The quadrupole polarizability of a well with a hard wall, in two dimensions

One particle moves in the 2D continuum with H = −½∇² + V and V = 4r²/(1 − r²)² − 4/(1 − r²) for r < 1, with a hard wall at r = 1. The positive function ψ = (1 − r²)² solves Hψ = Eψ with E = 0, and so is the ground state. For W = r² cos 2φ, bound α = 2⟨Wψ|(H − E)⁻¹|Wψ⟩/⟨ψ|ψ⟩ from both sides, using only averages in ψ. Bounds are rounded outwards. Widths are taken from the printed bounds; other table entries, intermediate steps and diagnostics use unrounded values.

As an exception, percentages come from the printed numbers.

The density ψ² has ⟨r²⟩ = 1/6, ⟨r⁴⟩ = 1/21 and ⟨r⁶⟩ = 1/56. With u = rψ′/ψ, ⟨u²r²⟩ = 4/3, ⟨u²r⁴⟩ = 16/21 and ⟨u²r⁶⟩ = 10/21, and by parts ⟨2urᵏ⟩ = −(k + 2)⟨rᵏ⟩. The angular factor Y = cos 2φ has mean square 1/2, and −r²∇²Y = 4Y.

For a trial response Fψ, the energy above E is ½⟨|∇F|²⟩, so Hylleraas's principle reads α ≥ ⟨4FW − |∇F|²⟩. With F = f(r)Y this is (1/2)⟨4fr² − f′² − 4f²/r²⟩. The best multiple of r² gives Kirkwood's α ≥ (1/2)×(2/21)²/(4/3) = 1/294 ≈ 0.003401. Adding r⁴ gives the matrix [4/3, 4/7; 4/7, 5/14] and source v = (2/21, 1/28), so f = r²/11 − r⁴/22 and α ≥ (1/2)×(13/1848) = 13/3696 ≈ 0.0035173.

From above, take any flow J that carries the induced charge, −∇·(ψ²J) = 2ψ²W. Then ⟨4FW − |∇F|²⟩ = ⟨|J|² − |J − ∇F|²⟩, so α ≤ ⟨|J|²⟩ (Thomson's principle), with no need for a gap. For J = aY r̂ + br∇Y, any a(r) fixes 4b = 2r³ + ra′ + (1 + 2u)a, and α ≤ (1/2)⟨a² + 4b²⟩. A purely angular flow gives α ≤ (1/2)⟨r⁶⟩ = 1/112 ≈ 0.008929. For a = cr, the bound is (1/8)[1/14 − 2×(8/21)c + Bc²], with B = 4×(4/3) − 8×(1/6) = 4. At c = 2/21 it is α ≤ 31/7056 ≈ 0.004394. Two terms have B = [4, 40/21; 40/21, 47/42] and the source 4v, so a = 2r/11 − 2r³/11 and α ≤ 13/3696 ≈ 0.0035174.

With n terms on each side (powers 2, 4, 6, 8, … in f, and one lower in a):
n | ms | α ≥ | α ≤ | width/α
1 | 0.7 | 0.00340 | 0.00440 | 28%
2 | 3 | 13/3696 | 13/3696 | 0

The bounds meet, so J = ∇F and α is exact. Kirkwood's value, 1/294, is 3.3% too low. Read backwards with the last row, Unsöld's α ≤ 2⟨W²⟩/Δ limits the gap Δ from E to this channel's spectrum to at most 13.54.